# A lower bound from local energies: 5 electrons in 4 orbitals of Ni(CO)₄⁺

Ni(CO)₄⁺, tetrahedral at the metal. Bond lengths in Å: C6–O7 1.15. We keep 5 electrons in 4 atom-centred combinations of ROHF/6-31G orbitals of the doublet, and freeze the other 78. They are 1 = p(C6), 2 = p(O7), 3 = dyz(Ni), 4 = dxz(Ni). Only the Coulomb integrals (pp|qq) and the larger exchange integrals (pq|pq) are kept, and the mean field of the others is included in h. Off-diagonal elements of h that are smaller than 20 millihartree are dropped.

H = Σ h_pq E_pq + ½ Σ (pq|rs) (E_pq E_rs − δ_qr E_ps), where E_pq = a†_p↑ a_q↑ + a†_p↓ a_q↓. It is defined by these rounded integrals, in units of 10 millihartree, with h_pq = h_qp and (pq|rs) = (qp|rs) = (rs|pq). Any others are zero.
h11 = −188, h22 = −198, h33 = −288, h44 = −286, h12 = −19, h13 = −3, h14 = −5
(11|11) = 64, (11|22) = 38, (11|33) = 30, (11|44) = 29, (22|22) = 84, (22|33) = 18, (22|44) = 18, (33|33) = 87, (33|44) = 83, (44|44) = 91
(34|34) = 3

Proved bounds are rounded outwards, and the gaps between them come from the printed numbers. Means, estimates and other approximate numbers below are rounded one at a time, so a list of them can miss its exact total in the last digit, and one that shows as zero may just be small. The bounds and gains that are used to compare choices come from unrounded coefficients, so a proof with rounded ones can differ from them. Choices that are combined are tuned again together, so their gains do not simply add.

The aim is to bound the lowest energy E with three up and two down electrons from below, using only a guess at the sizes of the ground state's amplitudes.

## A trial state

For an upper bound use a Gutzwiller state ψ. Start from the determinant with these molecular orbitals, given as unnormalized combinations of orbitals 1 to 4:
two electrons in each of (8, 20, 0, 1) and (1, −1, 20, 1)
one up electron in (1, −1, −1, 20)
Expand it in occupations of the original orbitals, and multiply each term by g_p for every doubly occupied p, with g = (0.95, 0.5, 1, 0.6).
Let z1 be the number of electrons in orbital 1 minus one, m1 its up electrons minus its down electrons, and so on. Summing exactly over the determinants of ψ gives, after rounding,
⟨z⟩ ≈ (−0.38, 0.39, 0.99, 0.00)
⟨z²⟩ ≈ (0.46, 0.46, 0.99, 0.01)
The off-diagonal elements of h contribute −34.49 to its energy and the rest of H −813.41, both rounded up, so E ≤ −847.90.

## One square for each pair of determinants

Choose any positive number u_I for each determinant I. If H connects I and J by the element t, take the vector v = u_J |I⟩ ± u_I |J⟩, with the sign of t. The nonnegative operator |t| v v†/(u_I u_J) has that same element, and has |t| u_J/u_I and |t| u_I/u_J on its diagonal. Subtracting one of these for every such pair leaves a diagonal operator, with the values
e_I = H_II − Σ_J |H_IJ| u_J/u_I, summed over J ≠ I.
So E is at least the lowest of these local energies, which is Barta's inequality. The off-diagonal elements of H are the h_pq, for an electron that moves between p and q, and the exchange integrals (pq|pq), for two opposite spins that change places or a pair that moves. Measure the local energies from −817, the lowest H_II, and write a determinant by what each orbital holds.

Taking every u = 1 gives Gershgorin's bound.

The lowest local energies are those of these determinants, and of any with the same sum:
|↓↑2↑⟩: 0 − 2·19 − 2·5 − 3 = −51
|022↑⟩: 1 − 2·19 − 2·3 − 5 = −48
|02↑2⟩: 7 − 2·19 − 2·5 − 3 = −44
So E ≥ −817 − 51 = −868. The mean local energy, weighted by u², is about 10.75.
That mean is the energy of u itself when the signs are ignored, so no choice of u can give a bound above it.

## Improving the guess

Raising u for a determinant raises its own local energy and lowers its neighbours'. So u should grow where the local energy is lowest. Take u to be a product of factors g^f, like a Jastrow factor, where each f is a simple function of the occupations. These are the families to try:
- each orbital's charge: z1, z2, z3, z4
- Gutzwiller factors: z1², z2², z3², z4²
- each orbital's spin: m1, m2, m3, m4
- spins across the strong hops: m1 m2
- charges across the strong hops: z1 z2
- both ends of a strong hop charged: z1² z2²
- other pairs of charges: z1 z3, z1 z4, z2 z3, z3 z4
- other coupled spins: m1 m3, m1 m4, m3 m4
A family is promising if it accounts for much of the variation in the local energy. So each round shows the share of its variance, weighted by u², that a least-squares fit gains from the family. But the bound depends only on the lowest local energies, so a family helps only if it tells those determinants from their neighbours. The last column is the lowest local energy with that family added, when all the g are tuned to make it highest (computed, not proved). We take the best by that column, for up to four rounds. After each choice we tune the g with a preference for values near 1, round them, and then adjust them in steps of 0.01 to raise the bound. That preference, as well as the rounding, can leave the bound below the value in the table.

## Round 1

| family | share of the variance | lowest local energy |
| --- | --- | --- |
| each orbital's charge | 38% | −48.9 |
| Gutzwiller factors | 30% | −47.6 |
| each orbital's spin | 0% | −45.7 |
| spins across the strong hops | 9% | −49.3 |
| charges across the strong hops | 32% | −49.7 |
| both ends of a strong hop charged | 13% | −49.7 |
| other pairs of charges | 30% | −49.5 |
| other coupled spins | 2% | −47.7 |

Take each orbital's spin. Tuning, rounding and adjusting the g gives
u = 0.82^(m1) · 0.83^(m2) · 0.96^(m3) · 1.56^(m4)

The lowest local energies are those of these determinants, and of any with the same sum, where the ratios are shown rounded:
|↓↑2↑⟩: 0 − 38·0.9880 − 10·0.5256 − 3·0.8542 ≈ −45.36
|022↑⟩: 1 − 19·1.01 − 19·0.99 − 3·1.17 − 5·0.53 − 3·0.85 ≈ −45.71
|02↑2⟩: 7 − 19·1.0122 − 19·0.9880 − 5·1.9024 − 5·0.5256 − 3·0.8542 ≈ −45.71
So E ≥ −817 − 45.71 = −862.71. The mean local energy, weighted by u², is about 10.17.

## Round 2

| family | share of the variance | lowest local energy |
| --- | --- | --- |
| each orbital's charge | 59% | −41.1 |
| Gutzwiller factors | 32% | −43.1 |
| spins across the strong hops | 20% | −45.0 |
| charges across the strong hops | 34% | −44.9 |
| both ends of a strong hop charged | 17% | −44.9 |
| other pairs of charges | 53% | −43.9 |
| other coupled spins | 1% | −43.1 |

Take each orbital's charge. Tuning, rounding and adjusting the g gives
u = 0.67^(m1) · 0.71^(m2) · 1.9^(m4) · 0.55^(z1) · 0.55^(z2) · 2.52^(z3) · 1.31^(z4)

The lowest local energies are those of these determinants, and of any with the same sum, where the ratios are shown rounded:
|↑↓2↑⟩: 0 − 38·1.0597 − 3·0.3258 ≈ −41.25
|↓↑2↑⟩: 0 − 38·0.9437 − 5·0.8399 − 5·0.1481 − 3·0.1462 ≈ −41.24
|↓↑↑2⟩: 5 − 38·0.9437 − 3·3.0698 − 5·0.1481 − 3·0.1462 ≈ −41.25
So E ≥ −817 − 41.25 = −858.25. The mean local energy, weighted by u², is about −5.07.

## Round 3

| family | share of the variance | lowest local energy |
| --- | --- | --- |
| Gutzwiller factors | 16% | −32.8 |
| spins across the strong hops | 18% | −33.1 |
| charges across the strong hops | 5% | −34.0 |
| both ends of a strong hop charged | 6% | −34.0 |
| other pairs of charges | 12% | −39.6 |
| other coupled spins | 7% | −39.6 |

Take Gutzwiller factors. Tuning, rounding and adjusting the g gives
u = 0.65^(m1) · 0.69^(m2) · 1.23^(m3) · 1.76^(m4) · 0.47^(z1) · 0.82^(z2) · 1.95^(z3) · 1.31^(z4) · 0.96^(z1²) · 0.71^(z2²) · 1.32^(z3²) · 0.78^(z4²)

The lowest local energies are those of these determinants, and of any with the same sum, where the ratios are shown rounded:
|022↑⟩: 1 − 19·0.8927 − 19·0.7922 − 3·0.3599 − 5·0.1077 − 3·0.1005 ≈ −32.93
|↓↑↑2⟩: 5 − 19·1.1202 − 3·2.7784 − 19·0.3680 − 5·0.1631 − 3·0.1614 ≈ −32.91
|02↑2⟩: 7 − 19·0.893 − 19·0.792 − 5·1.297 − 5·0.177 − 3·0.175 ≈ −32.91
So E ≥ −817 − 32.94 = −849.94. The mean local energy, weighted by u², is about −20.24.

## Round 4

| family | share of the variance | lowest local energy |
| --- | --- | --- |
| spins across the strong hops | 27% | −32.4 |
| charges across the strong hops | 40% | −31.7 |
| both ends of a strong hop charged | 35% | −31.2 |
| other pairs of charges | 40% | −31.6 |
| other coupled spins | 27% | −32.4 |

Take both ends of a strong hop charged. Tuning, rounding and adjusting the g gives
u = 0.71^(m1) · 0.73^(m2) · 1.11^(m3) · 1.72^(m4) · 0.58^(z1) · 1.03^(z2) · 1.78^(z3) · 0.98^(z4) · 0.57^(z1²) · 0.39^(z2²) · 1.7^(z3²) · 0.73^(z4²) · 3.06^(z1² z2²)

The lowest local energies are those of these determinants, and of any with the same sum, where the ratios are shown rounded:
|022↑⟩: 1 − 19·0.8511 − 19·0.8051 − 3·0.1718 − 5·0.1022 − 3·0.0703 ≈ −31.71
|↑↓↑2⟩: 5 − 19·1.242 − 19·0.394 − 5·1.119 ≈ −31.68
|↓↑↑2⟩: 5 − 19·1.1749 − 19·0.3726 − 3·1.9022 − 5·0.1908 − 3·0.2020 ≈ −31.67
So E ≥ −817 − 31.71 = −848.71. The mean local energy, weighted by u², is about −28.73.

## Where the slack is

The bound is about 0.81 below the upper bound. In ψ the squares account for 0.48 of that, and local energies above the lowest for 0.32. Rounding accounts for the remaining 0.01. A perfect u would make all the local energies equal, and give about −847.95 (computed, not proved), which is the lowest energy if every off-diagonal element of H is made negative. The rest of the way to E is the price of ignoring the signs, which can't all be favourable around every loop of moves.

## Result

So −848.71 ≤ E ≤ −847.90 is proved for this Hamiltonian. The window is 0.81 wide (about 8.1 millihartree). Diagonalizing in floating point gives E ≈ −847.94, which isn't part of the proof.